A Delsarte–Yudin test of an eigenspace embedding of the block graph of a Steiner system S(2, 4, 25) with all antipodes as a ground state of exp(−r²) on S²³

N = 100 classical particles lie on the unit sphere in ℝ²⁴, and r is the chord between two. The energy E sums exp(−r²) over all 4950 pairs, and E₀ is its minimum. The candidate is the vertices of the block graph of a Steiner system S(2, 4, 25), which is distance-regular with intersection array {28, 12; 1, 16}, projected on the eigenspace 3 of its adjacency matrix and normalized, together with their negatives.

Bounds are rounded outwards (lower ones down, upper ones up). Unlike other decimals, differences from a bound (also as percentages) use its printed value, and shares of the slack are rounded so that they add up.

A vertex has 28, 21 others at graph distances 1, 2. The eigenvalue equation for the inner products t_i at distance i reads 28t₁ = 3, 1 + 15t₁ + 12t₂ = 3t₁, so they are 3/28, −4/21. Their squares sum to 25/12 over all vertices, which confirms the dimension 50/(25/12) = 24. The negatives repeat each count with the opposite sign.

With t = x·y = 1 − r²/2, a pair has f(t) = exp(2t − 2). The zonal polynomials of S²³ are P₁ = t, P₂ = (24t² − 1)/23, P₃ = (26t³ − 3t)/23, P₄ = (728t⁴ − 156t² + 3)/575, … Decimals are calculated from unrounded values, and then rounded.
t | partners n | f | P₂ | P₃ | P₄
−1 | 1 | 0.0183156 | 1 | −1 | 1
−4/21 | 21 | 0.0924625 | −19/3381 | 3628/213003 | −1891/639009
−3/28 | 28 | 0.109232 | −71/2254 | 3177/252448 | 573/252448
3/28 | 28 | 0.167677 | −71/2254 | −3177/252448 | 573/252448
4/21 | 21 | 0.198087 | −19/3381 | −3628/213003 | −1891/639009
So E/N = ½ Σ n f = 6.93665. The candidate's structure factors S_k = 1 + Σ n P_k are S₁ = 0, S₂ = 0, S₃ = 0, S₄ = 4975/2484, so it's a 3-design. Any configuration's S_k are sums of squares, and for h = Σ c_k P_k,
2E/N = 100c₀ − h(1) + Σ n (f − h) + Σ_(k≥1) c_k S_k.
A bound needs h ≤ f and c₁, c₂, … ≥ 0.

In an ideal 3-design, the 99 partners would have Σt = −1, Σt² = 19/6, Σt³ = −1. Gauss quadrature puts them at the roots of 450t² + 138t − 13, that is at −0.3822, 0.0756, with weights 18.53, 80.47. Let h touch f nearby. The divided differences of f at −3/8, −3/8, 1/10, 1/10 are
order 0: 0.0639279, 0.0639279, 0.165299, 0.165299
order 1: 0.127856, 0.213413, 0.330598
order 2: 0.18012, 0.246705
order 3: 0.14018
Newton's products expand as
t + 3/8 = 3/8 + P₁
(t + 3/8)² = 35/192 + (3/4) P₁ + (23/24) P₂
(t + 3/8)²(t − 1/10) = 5/384 + (753/4160) P₁ + (299/480) P₂ + (23/26) P₃
So h = 0.146533 + 0.28832 P₁ + 0.259935 P₂ + 0.124005 P₃. The slack f − h = (t + 3/8)²(t − 1/10)² f⁽⁴⁾(ξ)/24 is nonnegative, like every derivative of f. Hence E₀/N ≥ (100c₀ − h(1))/2 ≈ (100 × 0.146533 − 0.81879)/2, and
6.9172 ≤ E₀/N ≤ 6.9367.

These bounds differ by 0.0195, which is 5.7% of the 0.343 saved over random positions. Of the slack, 62.4% comes from t = −1, 10.6% from t = −4/21, 15.6% from t = −3/28, 0.1% from t = 3/28 and 11.3% from t = 4/21. The candidate is not a ground state: numerical descent reaches a verified E/N ≤ 6.9239, which is below the candidate's E/N by 0.0128, or 66% of the gap. So 6.9172 ≤ E₀/N ≤ 6.9239.

Lower degrees give 6.56 (degree 1, contacts at −0.01) and 6.80 (degree 2, contacts at −1, 0.022).